A sum of squares for a multi-spin Ising model in a transverse field on a star with four arms

Each site has a spin ½ with Pauli matrices X, Y, Z, and a string is a product of these. Enclose the lowest eigenvalue E₀ of
  (a) H = −3Z₁Z₃Z₄ − 3Z₁Z₄Z₅ − 3Z₁Z₂Z₃ − 3Z₁Z₂Z₅ − 3Z₁Z₃Z₅ − 3Z₁Z₂Z₄ − 5X₁ − 5X₂ − 5X₃ − 5X₄ − 5X₅
  (b) H = −3Z₁Z₃Z₄ − 3Z₁Z₄Z₅ − 3Z₁Z₂Z₃ − 3Z₁Z₂Z₅ − 3Z₁Z₃Z₅ − 3Z₁Z₂Z₄ − 2X₁ − 2X₂ − 2X₃ − 2X₄ − 2X₅

Bounds are rounded outwards (lower ones down, upper ones up). Unless stated otherwise, percentages come from the rounded numbers as printed.

(a) Giving each term its own lowest eigenvalue, E₀ ≥ −43. The aim is to write the energy as a constant plus squares A†A, whose means cannot be negative. H is unchanged by the site permutations (2 3 4 5) and (2 3). Average the ground state over the group that these generate, and write ≃ between operators that then have equal means. Then H ≃ −18Z₁Z₂Z₃ − 5X₁ − 20X₂. In A†A, two strings with real coefficients leave a cross term only if they commute, and a relative factor i reverses that. Take
  A₁ = 10 − 4Z₁Z₄Z₅ − 4Z₁Z₂Z₅ − 2X₁ − 8X₅ − Z₃Z₅
    A₁² = 201 − 80Z₁Z₄Z₅ − 80Z₁Z₂Z₅ − 40X₁ − 160X₅ − 20Z₃Z₅ + 32Z₂Z₄ + 8Z₁Z₃Z₄ + 8Z₁Z₂Z₃ + 32X₁X₅ + 4X₁Z₃Z₅ ≃ 201 − 144Z₁Z₂Z₃ − 40X₁ − 160X₂ + 12Z₂Z₃ + 32X₁X₂ + 4X₁Z₂Z₃
  A₂ = Y₁ − 2Y₁Z₃Z₅ + 2Z₁Y₃Z₅
    A₂² = 9 − 4Z₃Z₅ − 8X₁X₃ ≃ 9 − 4Z₂Z₃ − 8X₁X₂
Let W = A₁² + 3A₂², and compare it with the energy term by term:
operator | coefficient in W | in 8H
Z₁Z₂Z₃ | −144 | −144
X₁ | −40 | −40
X₂ | −160 | −160
Z₂Z₃ | 12 + 3·(−4) = 0 | 0
X₁X₂ | 32 + 3·(−8) = 8 | 0
X₁Z₂Z₃ | 4 | 0
1 | 201 + 3·9 = 228 | 0
So 8H ≃ W − 228 − 8X₁X₂ − 4X₁Z₂Z₃. As ⟨W⟩ ≥ 0 and no string's mean exceeds 1 in size, E₀ ≥ (−228 − 8 − 4)/8 = −30.

For an upper bound, start from the state with X₁ = X₂ = X₃ = X₄ = X₅ = 1. With c = cos θ and s = sin θ, U = exp(iθG/2) has U†PU = cP + i·sPG if P anticommutes with G. Apply U in turn for
  G = Y₁Z₃Z₄, c₁ = 40/41, s₁ = 9/41
  G = Z₁Z₄Y₅, c₂ = 40/41, s₂ = 9/41
  G = Z₁Y₂Z₅, c₃ = 40/41, s₃ = 9/41
  G = Z₁Z₂Y₃, c₄ = 40/41, s₄ = 9/41
Only products of the fixed strings have nonzero means in the starting state, so ⟨Z₁Z₃Z₄⟩ = s₁c₄ + c₁s₂s₃s₄ = 634320/2825761, ⟨Z₁Z₄Z₅⟩ = s₂ = 9/41, ⟨Z₁Z₂Z₃⟩ = s₁s₂s₃c₄ + c₁s₄ = 634320/2825761, ⟨Z₁Z₂Z₅⟩ = s₃ = 9/41, ⟨Z₁Z₃Z₅⟩ = ⟨Z₁Z₂Z₄⟩ = 0, ⟨X₁⟩ = c₁c₂c₃c₄ = 2560000/2825761, ⟨X₂⟩ = c₃c₄ = 1600/1681, ⟨X₃⟩ = c₁c₄ − s₁s₂s₃s₄ = 2683039/2825761, ⟨X₄⟩ = c₁c₂ = 1600/1681, ⟨X₅⟩ = c₂c₃ = 1600/1681. This gives ⟨H⟩ = −3·(634320/2825761) − 3·(9/41) − 3·(634320/2825761) − 3·(9/41) − 5·(2560000/2825761) − 5·(1600/1681) − 5·(2683039/2825761) − 5·(1600/1681) − 5·(1600/1681) ≤ −26.2183.

Hence −30 ≤ E₀ ≤ −26.2183, a gap of 14% of the trial energy's depth below the spectrum's mean (at 0). Numerically (uncertified) E₀ ≈ −27.3854, so the lower bound has 69% of the slack. Of the unrounded lower bound's slack in the ground state, in shares rounded to add up, the squares in turn hold 59%, 17%, and the leftover terms 24%.

(b) Term by term, E₀ ≥ −28. Average as before. Then H ≃ −18Z₁Z₂Z₃ − 2X₁ − 8X₂. Take
  A₁ = 4 − 4Z₁Z₄Z₅ − 4X₄ + iY₁ − iZ₁Y₂Z₃ − iY₁Z₃Z₄ − 2iZ₁Z₂Y₄ + iY₁Z₄Z₅ + 2Z₂Z₅ − Z₄Z₅
    A₁†A₁ = 61 − 32Z₁Z₄Z₅ − 32X₄ + 16Z₂Z₅ − 6Z₄Z₅ − 8X₁Z₄Z₅ + 8X₁Z₃Z₅ − 8X₁ − 32Z₁Z₂Z₄ + 8Z₁ + 8Y₁Z₃Y₄ − 8Y₁Y₄Z₅ − 2Z₃Z₄ − 4Z₁X₂Z₃Z₅ + 4X₁Z₂Z₃X₄ − 2Z₃Z₅ − 4X₁Z₂X₄Z₅ + 4Z₁Z₂X₄Z₅ − 4Z₂Z₄ ≃ 61 − 64Z₁Z₂Z₃ − 32X₂ + 2Z₂Z₃ − 8X₁ + 8Z₁
Let W = A₁†A₁:
operator | in W | in 4H
Z₁Z₂Z₃ | −64 | −72
X₁ | −8 | −8
X₂ | −32 | −32
Z₂Z₃ | 2 | 0
Z₁ | 8 | 0
1 | 61 | 0
So 4H ≃ W − 61 − 8Z₁Z₂Z₃ − 2Z₂Z₃ − 8Z₁. Thus E₀ ≥ (−61 − 8 − 2 − 8)/4 = −79/4 = −19.75.

For an upper bound, take these blocks side by side (unnormalized, with Z = 1 on ↑):
  7|↑↑↑⟩ + |↑↑↓⟩ + |↑↓↑⟩ on sites 1, 2 and 5, with ⟨X₁⟩ = 0, ⟨Z₁⟩ = 1, ⟨X₂⟩ = ⟨X₅⟩ = 14/51, ⟨Z₁Z₂⟩ = ⟨Z₁Z₅⟩ = 49/51, ⟨Z₁Z₂Z₅⟩ = 47/51
  7|↑↑⟩ + |↑↓⟩ + |↓↑⟩ on sites 3 and 4, with ⟨X₃⟩ = ⟨X₄⟩ = 14/51, ⟨Z₃⟩ = ⟨Z₄⟩ = 49/51, ⟨Z₃Z₄⟩ = 47/51
A term's mean is the product of its parts' means in the blocks. This gives ⟨H⟩ = −3·(47/51) − 3·(49/51)·(49/51) − 3·(49/51)·(49/51) − 3·(47/51) − 3·(49/51)·(49/51) − 3·(49/51)·(49/51) − 2·(14/51) − 2·(14/51) − 2·(14/51) − 2·(14/51) = −5434/289 ≤ −18.8027.

Hence −19.75 ≤ E₀ ≤ −18.8027, a gap of 5.0% of the trial energy's depth below the spectrum's mean (at 0). Numerically E₀ ≈ −19.0799, so the lower bound has 71% of the slack.